Cutting a C₂₂H₁₆ hydrocarbon with four hexagons into fragments: lower bounds in the Hubbard model

The molecule is C₂₂H₁₆, with the SMILES C=C1C=C2C=CC3=CC=CC=C3C2=CC1=CC1=CC=CC=C1. Its 22 carbons, numbered in that order, have one π orbital each, and the 25 bonds are 1–2–…–22, 2–15, 4–13, 7–12 and 17–22. The Hamiltonian is H = −t Σ hᵢⱼ + U Σ nᵢ↑nᵢ↓, where hᵢⱼ = Σσ (c†ᵢσ cⱼσ + h.c.) hops along a bond. Here t = 1 and U = 4, so energies are in units of t.

We bound E₀, the lowest energy of this finite lattice model with 22 π electrons, using interacting pieces of at most six atoms.

Bounds are rounded outwards (lower ones down, upper ones up), unless marked “about”. Gaps and percentages come from the printed numbers.

From above, the best determinant found, which breaks spin symmetry with |n↑ − n↓| up to 0.89, gives −11.534 and a matrix-product state of bond dimension 300 gives E₀ ≤ −14.010, with a hopping energy of −23.9. For a lower bound, put xᵢ = nᵢ − 1 and qᵢ = xᵢ²/2. Since Σxᵢ = 0, the on-site terms equal 4Σqᵢ. If H is cut into pieces, E₀ is at least the sum of their lowest eigenvalues, each taken over all electron numbers N and spins S (Anderson's bound).

Start with the stars (an atom and its neighbours). A piece that lies inside a larger one is dropped. Each term is shared equally among those of the 21 pieces that contain it. Like pieces share a row.

piece | how many | N, S | energy ≥
−h₁₂ − (1/2)(h₂₃ + h₂,₁₅) + 4q₁ + (4/3)(q₂ + q₃) + q₁₅ | 1 | 4, 1 | −1.4254
−(1/2)(h₂₃ + h₃₄) + (4/3)(q₂ + q₃) + q₄ | 7 | 3, 1/2 | −0.8247
−(1/2)(h₂,₁₅ + h₁₄,₁₅ + h₁₅,₁₆) + (4/3)(q₂ + q₁₄ + q₁₆) + q₁₅ | 2 | 4, 1 | −1.0868
−(1/2)(h₃₄ + h₄₅ + h₄,₁₃) + (4/3)(q₃ + q₅) + q₄ + q₁₃ | 2 | 4, 1 | −1.1152
−(1/2)(h₄,₁₃ + h₁₂,₁₃ + h₁₃,₁₄) + q₄ + q₁₂ + q₁₃ + (4/3)q₁₄ | 2 | 4, 1 | −1.1430
−(1/2)(h₈₉ + h₉,₁₀) + (4/3)(q₈ + q₉ + q₁₀) | 5 | 3, 1/2 | −0.7932
−(1/2)(h₁₃,₁₄ + h₁₄,₁₅) + q₁₃ + q₁₅ + (4/3)q₁₄ | 2 | 3, 1/2 | −0.8558

So E₀ ≥ −1.4254 − 7×0.8247 − 2×1.0868 − 2×1.1152 − 2×1.1430 − 5×0.7932 − 2×0.8558 = −19.5659. The pieces' ground states disagree: ⟨h₂₃⟩ is 0.76 in {1, 2, 3, 15} but 1.17 in {2, 3, 4} (the symmetry-averaged trial state has 0.85), and ⟨q₁₅⟩ is 0.056 in {1, 2, 3, 15} but 0.175 in {2, 14, 15, 16} (the trial state has 0.127). Moving a little of a term to the piece where it contributes the higher energy raises the sum.

The next table tunes the shares, then adds a free-electron piece that spans the whole graph (its minimum is −Σ|one-electron levels|), and then lets overlapping pieces trade terms Sᵢ·Sⱼ, xᵢxⱼ and longer hops that cancel in the sum. A linking piece is a bond that those rings miss, with its neighbours if that makes at most six.

pieces | how many | atoms in each | equal | tuned | free piece | trades | gap/hopping energy | seconds
bonds | 25 | 2 | −32.73 | −32.63 | −24.85 | −24.85 | 45% | 5.5
stars | 21 | 3–4 | −19.57 | −17.01 | −17.01 | −16.85 | 12% | 8.9
connected triples | 35 | 3 | −21.52 | −19.59 | −19.20 | −19.16 | 22% | 14
hexagons with linking pieces | 7 | 4–6 | −18.06 | −16.84 | −16.68 | −16.46 | 10% | 24
connected sets of four | 55 | 4 | −21.20 | −16.60 | −16.60 | −15.98 | 8.2% | 88
bonds with all their neighbours | 24 | 4–6 | −19.07 | −16.10 | −16.10 | −15.50 | 6.2% | 85

For the bonds with all their neighbours, the three steps remove 59%, 0% and 12% of the equal shares' gap. The connected sets of four end above the hexagons with linking pieces, although the latter have up to six atoms. Without the free piece, the tuned bonds do worse than simply dropping U, which gives about −29.86.

Here is a whole certificate on the hexagons with linking pieces, with the shares from the column “free piece” rounded. A piece's slack is its mean in the trial state less its bound.

piece | copies | N, S | energy ≥ | slack
−h₁₂ − 0.6h₂₃ − 0.5h₂,₁₅ + 4(q₁ + q₂) + 0.1q₃ | 1 | 4, 1 | −1.274 | 0.091
−0.4(h₂₃ + h₁₄,₁₅) − 0.9h₃₄ − 0.5h₄,₁₃ − 0.8h₁₃,₁₄ − 0.1(q₂ + q₁₅) + 3.9q₃ + 2.2q₄ + 2.5q₁₃ + 3.7q₁₄ | 1 | 6, 0 | −1.963 | 0.463
−0.5h₂,₁₅ − 0.6h₁₄,₁₅ − 0.8h₁₅,₁₆ − 0.1h₁₆,₁₇ + 0.1q₂ + 0.3q₁₄ + 4.3q₁₅ + 1.9q₁₆ − 0.1q₁₇ | 1 | 4, 1 or 6, 1 | −1.216 | 0.195
−0.9(h₄₅ + h₆₇) − 0.3h₄,₁₃ − h₅₆ − 0.5(h₇,₁₂ + h₁₂,₁₃) + 1.8q₄ + 4(q₅ + q₆) + 2.2q₇ + 2.3q₁₂ + 1.5q₁₃ | 1 | 6, 0 | −2.678 | 0.835
−0.9h₇₈ − 0.3h₇,₁₂ − (h₈₉ + h₉,₁₀ + h₁₀,₁₁) − 0.7h₁₁,₁₂ + 1.8q₇ + 4(q₈ + q₉ + q₁₀ + q₁₁) + 1.7q₁₂ | 1 | 6, 0 | −3.071 | 0.296
−0.2h₁₅,₁₆ − 0.9h₁₆,₁₇ − 0.7(h₁₇,₁₈ + h₁₇,₂₂) − 0.2q₁₅ + 2.1q₁₆ + 4.7q₁₇ + 0.5(q₁₈ + q₂₂) | 1 | 5, 1/2 | −1.578 | 0.248
−0.3(h₁₇,₁₈ + h₁₇,₂₂) − (h₁₈,₁₉ + h₁₉,₂₀ + h₂₀,₂₁ + h₂₁,₂₂) − 0.6q₁₇ + 3.5(q₁₈ + q₂₂) + 4(q₁₉ + q₂₀ + q₂₁) | 1 | 5, 1/2 or 7, 1/2 | −2.884 | 0.098
−0.1(h₃₄ + h₄₅ + h₆₇ + h₇₈) − 0.2(h₄,₁₃ + h₇,₁₂ + h₁₃,₁₄) − 0.3h₁₁,₁₂ − 0.5h₁₂,₁₃ | 1 | free | −2.120 | 0.548

So E₀ ≥ −1.274 − 1.963 − 1.216 − 2.678 − 3.071 − 1.578 − 2.884 − 2.120 = −16.784. The slacks add up to 2.774, which is this certificate's gap, and 30% of that lies in the piece on {4, 5, 6, 7, 12, 13}. The best entry in the table of all the cuts gives −15.50 ≤ E₀ ≤ −14.010.